The dipole moment μ_z of PbSe from density matrices under an energy cap

PbSe has a bond of 2.43 Å, with z pointing from Pb to Se. Ĥ is the Coulomb Hamiltonian of 10 electrons (46 more are frozen) in 8 orbitals: 10σ² 11σ² 12σ² 6π⁴ of Hartree–Fock (RHF) in def2-TZVP (whose core potential replaces a further 60 electrons, not counted in the labels), and the span of their 3 most occupied MP2 natural virtuals. Its rounded integrals define a finite-basis problem, not the continuum one. Energies are in mEh, with totals counted from E(RHF) = −2591.734 Eh. The Fock levels are 10σ −831, 11σ −586, 12σ −334, 6π −317, 7π 103 and 13σ 262. Percentages are uncertified weights of vectors in excitations i → a of the RHF determinant (only the largest are listed).

ψ is the lowest of 328 ¹A₁ states (in C₂v), and A is the dipole moment μ_z, Σqz over all charges q, about the centre of nuclear charge (in D). Operators are projected on these states. Enclose ⟨A⟩ in ψ by semidefinite programs over the 352 elements of the one- and two-electron density matrices, given the electron number N, the spin S and an upper bound U on the energy. Bounds are rounded outwards. Widths are taken from the printed bounds; other table entries, intermediate steps and diagnostics use unrounded values.

The one-electron matrix of A has the rounded eigenvalues −11.48, −8.51 (×2), −5.85, 0.19, 1 (×2), 7.19, and the frozen electrons add 35.14. Filling the unrounded ones from either end with 5 pairs gives A₋ = −33.2 ≤ A ≤ A₊ = 42.3. Shell by shell, RHF gives 35.136 (frozen electrons) − 2×5.964 (10σ) + 2×0.564 (11σ) − 2×2.347 (12σ) − 4×6.164 (6π) ≈ −5.01. Every state has ⟨O†O⟩ ≥ 0 for O ~ aa (D), a†a† (Q) and a†a (G), and ⟨O†O + OO†⟩ ≥ 0 for aaa (T1) and a†aa (T2). For O ~ a†a that keep its spin and spatial symmetry, the eigenstate ψ also obeys 8 Brillouin equations ⟨[Ĥ, O]⟩ = 0 (B) and, being the lowest, stability, ⟨[O†, [Ĥ, O]]⟩ ≥ 0 (St). So ⟨A⟩ lies between the extremes of A over all density matrices that pass these tests and have ⟨Ĥ⟩ ≤ U; no gap is needed. With U = −63.86, from full CI, verified dual solutions give these intervals, whose widths are in units of 0.812, the distance from RHF's −5.012 to the uncertified true −4.200:
conditions | largest block | seconds | energy ≥ | ⟨A⟩ | width
D and occupations ≤ 2 | 16 | 0.35 | −3225 | [−33.2, 32.9] | 81
DQ | 16 | 0.40 | −378 | [−13.5, 11.7] | 31
DQG | 24 | 1.0 | −69.6 | [−6.2, −2.1] | 5.0
DQG + B | 24 | 1.0 | −69.6 | [−4.7, −3.5] | 1.5
DQG + T1 + T2 | 160 | 25 | −64.24 | [−4.7, −3.6] | 1.4
DQG + T1 + T2 + B | 160 | 26 | −64.24 | [−4.32, −4.05] | 0.33

B removes 71% of the DQG width. It cannot raise the energy bound, since the relaxed set is closed under orbital rotations. T1 and T2 take the distance from that bound to U from 5.74 to 0.38, for which a square-root law predicts a width of 4.1×√(0.38/5.74) ≈ 1.1; it is 1.1. Keeping occupations between 0 and 2, DQG + B gives [−4.7, −3.5] without D, [−5.1, −2.2] without Q and [−6.3, 7.8] without G.

On states of this N and S, with the squares O†O sorted by O's spin, the DQG certificates read, with rounded multipliers, A + 6.2 ⪰ 0.171(U − Ĥ) + squares, whose mean in ψ includes 65% from singlet G, 13% from triplet G and 12% from singlet Q; and −2.1 − A ⪰ 0.173(U − Ĥ) + squares, whose mean in ψ includes 70% from singlet G, 13% from singlet Q and 11% from triplet G. DQG's extreme one-electron density matrices (uncertified) differ most in:
element | of A | at the minimum | in ψ | at the maximum
12σ–13σ | 5.7 | −0.116 | −0.036 | 0.037
6π–7π | 4.1 | −0.014 | 0.041 | 0.098
11σ–13σ | 0.26 | −0.037 | −0.017 | −0.001
7π (one orbital) | −1.35 | 0.060 | 0.057 | 0.081
The minimum has |⟨[Ĥ, O]⟩| = 130 for the rotation of 12σ into 13σ, and a violated doublet T2 condition, led by a†(11σ) a(11σ) a(7π). The maximum has |⟨[Ĥ, O]⟩| = 130 for the rotation of 12σ into 13σ, and a violated doublet T2 condition, led by a†(6π) a(6π) a(7π).

Looser caps give these intervals, beside the extremes over genuine states under the same cap:
cap U | all ¹A₁ states (uncertified) | DQG | DQG + B | DQG + B + St
none | – | [−33.2, 42.3] | [−24.6, 39.3] | [−13.5, 17.4]
0 (RHF) | [−10.7, 2.4] | [−11.0, 2.8] | [−5.9, −1.5] | [−5.9, −1.5]
−58.4 (CISD) | [−6.1, −2.3] | [−6.9, −1.3] | [−4.9, −3.2] | [−4.9, −3.2]
−63.86 (full CI) | [−4.27, −4.13] | [−6.2, −2.1] | [−4.7, −3.5] | [−4.7, −3.5]

Under the RHF and CISD caps, DQG + B gives a narrower interval than perfect knowledge of which density matrices belong to states would. With no cap, B and St leave 41% of DQG's interval, and B alone 85%. The RHF value, −5.012, is first excluded by DQG + B, and DQG + T1 + T2 + B proves that correlation in this space raises ⟨A⟩ by 0.69 to 0.97 D. ⟨A⟩ is negative, as DQG is the first to prove, so that the Se end is the negative one.